A two-dimensional donor with Rashba and Dresselhaus couplings, in an in-plane Zeeman field

In effective atomic units, H = ½p² + σ_xp_y − 2σ_yp_x − 0.25σ_x − 1/r, with Pauli matrices σ. The Rashba and Dresselhaus constants are 1.5 and −0.5, with x along [110]. Enclose E, the lowest level with even parity under x → −x combined with σ_x, in the 2D continuum.

Bounds, including intermediate ones, are rounded outwards (lower ones down, upper ones up). Gaps and percentages come from the printed numbers.

Without the attraction, H₀ has the lowest band ½p² − √((p_y − 0.25)² + (2p_x)²). At its minimum the spin makes an angle with the field whose cosine is 1/12, and the energy is E₀ = −2²/2 − 0.25²/6 = −193/96. Below, a label (m, spin) stands for its normalized projection on the mirror sector, so that m = 0 with ↑ has the spinor (|↑⟩ + |↓⟩)/√2.

Absorbing the coupling into a matrix gauge field costs at most (1 + 4)/2, so the diamagnetic inequality gives E ≥ −2 − 2.5 − 0.25 = −4.75. Giving 0.25p² to the attraction puts its lowest level in this sector, n = 1/2, at −2/0.5. Then the band of H₀ − 0.25p² starts at −2²/1 − 0.5·0.25²/6 = −769/192. Together, E ≥ −8.006. From above, the trial function e^(−λr) with n, m, spin = 1/2, 0, ↑ has ⟨H⟩ = 0.5λ² − 2λ − 0.25, and λ = 2 gives E ≤ −2.25.

To prove E ≥ ε, show that H − ε has no negative eigenvalue. For a share t of the kinetic energy, write H − ε = [t(p² + λ²)/2 − 1/r] + W. The bracket is diagonal in the Sturmians, which are Coulomb functions with the common exponent λ and ⟨1/r⟩ = 1. Its entries are tλn − 1, with n = radial nodes + |m| + ½, so only the first few are negative. If W ≥ 0, then W ≥ WP(PWP)⁻¹PW for any projector P (Aronszajn), and with P on a few Sturmians that leaves a finite matrix. For one function φ, with w = ⟨s, Wφ⟩ on each Sturmian s, the determinant changes sign, so that one negative eigenvalue is lifted, if ⟨φ, Wφ⟩ + Σw²/(tλn − 1) < 0. Sturmians left out of a table have w = 0.

Take t = 0.35, λ = 3.5 and ε = −5.4. Then the band of H₀ − 0.175p² starts at −2²/1.3 − 0.65·0.25²/6 ≥ −3.08370. That is at least ε + tλ²/2 = −3.25625, so W ≥ 0. For the single Sturmian φ with n, m, spin = 1/2, 0, ↑,
  Wφ = [1.1375/r − 0.725 + σ_xp_y − 2σ_yp_x − 0.25σ_x]φ.
The table has each operator's element between s and φ at λ = 1. By scaling, w is their sum with the weights −0.725/3.5 ≈ −0.20714, 1, −2 and −0.25/3.5 ≈ −0.071429, plus 1.1375 for s = φ.
s (n, m, spin) | overlap | σ_xp_y | σ_yp_x | σ_x | w | tλn − 1 | w²/(tλn − 1)
1/2, 0, ↑ | 1/2 | 0 | 0 | 1/2 | 0.9982 | −0.3875 | −2.571
3/2, 0, ↑ | −1/2 | 0 | 0 | −1/2 | 0.1393 | 0.8375 | 0.02317
3/2, 1, ↑ | 0 | √2/4 | √2/4 | 0 | −0.3536 | 0.8375 | 0.1493
3/2, 1, ↓ | 0 | √2/4 | −√2/4 | 0 | 1.061 | 0.8375 | 1.344
The last column and ⟨φ, Wφ⟩ = 0.9982 add up to −0.056 < 0. That lifts the bracket's only negative entry, so E ≥ −5.4.

A mixture φ = Σ c·s does better, at t = 0.33, λ = 3 and ε = −4.53. Then the band of H₀ − 0.165p² starts at −2²/1.34 − 0.67·0.25²/6 ≥ −2.99206. That covers ε + tλ²/2 = −3.045. With ⟨X⟩ for ⟨s, Xφ⟩ at λ = 3,
  w = ⟨s, Wφ⟩ = 2.01·n·c + 0.03⟨1⟩ + ⟨σ_xp_y⟩ − 2⟨σ_yp_x⟩ − 0.25⟨σ_x⟩.
s (n, m, spin) | c | ⟨1⟩ | ⟨σ_xp_y⟩ | ⟨σ_yp_x⟩ | ⟨σ_x⟩ | w | tλn − 1 | w²/(tλn − 1)
1/2, 0, ↑ | 15 | 2.500 | −1.061 | 1.768 | 2.500 | 9.928 | −0.505 | −195.2
3/2, 0, ↑ | 0 | −2.500 | 0 | 0 | −2.500 | 0.5500 | 0.485 | 0.62
3/2, 1, ↑ | 1 | 0.5000 | 5.303 | 5.303 | −2.000 | −1.773 | 0.485 | 6.482
3/2, 1, ↓ | −4 | −2.000 | 5.303 | −5.303 | 0.5000 | 3.664 | 0.485 | 27.68
5/2, 0, ↑ | 0 | 0 | 1.061 | −1.768 | 0 | 4.597 | 1.475 | 14.33
5/2, 1, ↑ | 0 | −0.2887 | 0 | 0 | 1.155 | −0.2974 | 1.475 | 0.060
5/2, 1, ↓ | 0 | 1.155 | 0 | 0 | −0.2887 | 0.1068 | 1.475 | 0.0077
5/2, 2, ↑ | 0 | 0 | −3.464 | −3.464 | 0 | 3.464 | 1.475 | 8.135
5/2, 2, ↓ | 0 | 0 | 0.8660 | −0.8660 | 0 | 2.598 | 1.475 | 4.576
Here Σ cw = 132.5 and the last column sums to −133.3. Their total is negative, so E ≥ −4.53.

Now P takes all Sturmians with n ≤ N. The upper bound is Rayleigh–Ritz's in the same shells, with its own λ, and both are checked in interval arithmetic.
N | functions | λ | t | lower | upper | gap/binding | seconds, given λ
1/2 | 1 | 3.5 | 0.35 | −5.32 | −2.2 | 1.4 | 0.009
3/2 | 4 | 3 | 0.33 | −4.52 | −4.02 | 0.22 | 0.009
5/2 | 9 | 3 | 0.31 | −4.362 | −4.255 | 0.046 | 0.009
9/2 | 25 | 3 | 0.31 | −4.3207 | −4.3174 | 0.0014 | 0.01
13/2 | 49 | 3 | 0.31 | −4.319523 | −4.319433 | 3.9e-5 | 0.01
19/2 | 100 | 3 | 0.31 | −4.31949298 | −4.31949262 | 1.6e-7 | 0.02
The binding energy obeys 2.30907595 ≤ E₀ − E ≤ 2.30907632, and relative gaps use its lower end. The earlier lower bounds fall short of the best upper one by 19% (diamagnetic inequality), 160% (shared kinetic energy), 47% (one-function projection) and 9.1% (mixture).

Perturbation theory from −2 adds −0.25 at first order, and −2.5 (|m| = 1) at second order. Its total, −4.750, is below the best lower bound by 19% of the binding energy.

Keeping only the lowest angular momenta, at N = 13/2 and the same λ, with t searched afresh:
max abs(m) | its weight in ψ at N = 19/2 (uncertified) | lower | upper
0 | 0.6711 | −5.28 | −2.2
1 | 0.2865 | −4.46 | −4.15
2 | 0.0351 | −4.343 | −4.285
3 | 0.0065 | −4.3220 | −4.3160
4 | 6.8e-4 | −4.31989 | −4.31876

The best Ritz function's moments (uncertified), with the first trial's in brackets, are ⟨1/r⟩ ≈ 4.36 (4.00), ⟨r⟩ ≈ 0.448 (0.500), ⟨σ_xp_y⟩ ≈ −0.483 (0), ⟨σ_yp_x⟩ ≈ 1.78 (0) and ⟨σ_x⟩ ≈ 0.492 (1.00).

Other levels, bounded the same way:
sector | level | lower | upper | level − E ≥ | ≤
odd mirror parity | 1 | −4.1064 | −4.1063 | 0.2130 | 0.2132

The sector's lowest level of H + gσ_x is concave in g, and its slope is the mean ⟨σ_x⟩. So the chords between lower bounds at ±g and E ≤ −4.31949262 enclose that mean.
g | lower at g | lower at −g | mean ≥ | ≤
0.07 | −4.28565844 | −4.35452044 | 0.483 | 0.501
0.007 | −4.31605520 | −4.32294269 | 0.4910 | 0.4929
0.0008 | −4.31909949 | −4.31988663 | 0.4914 | 0.4926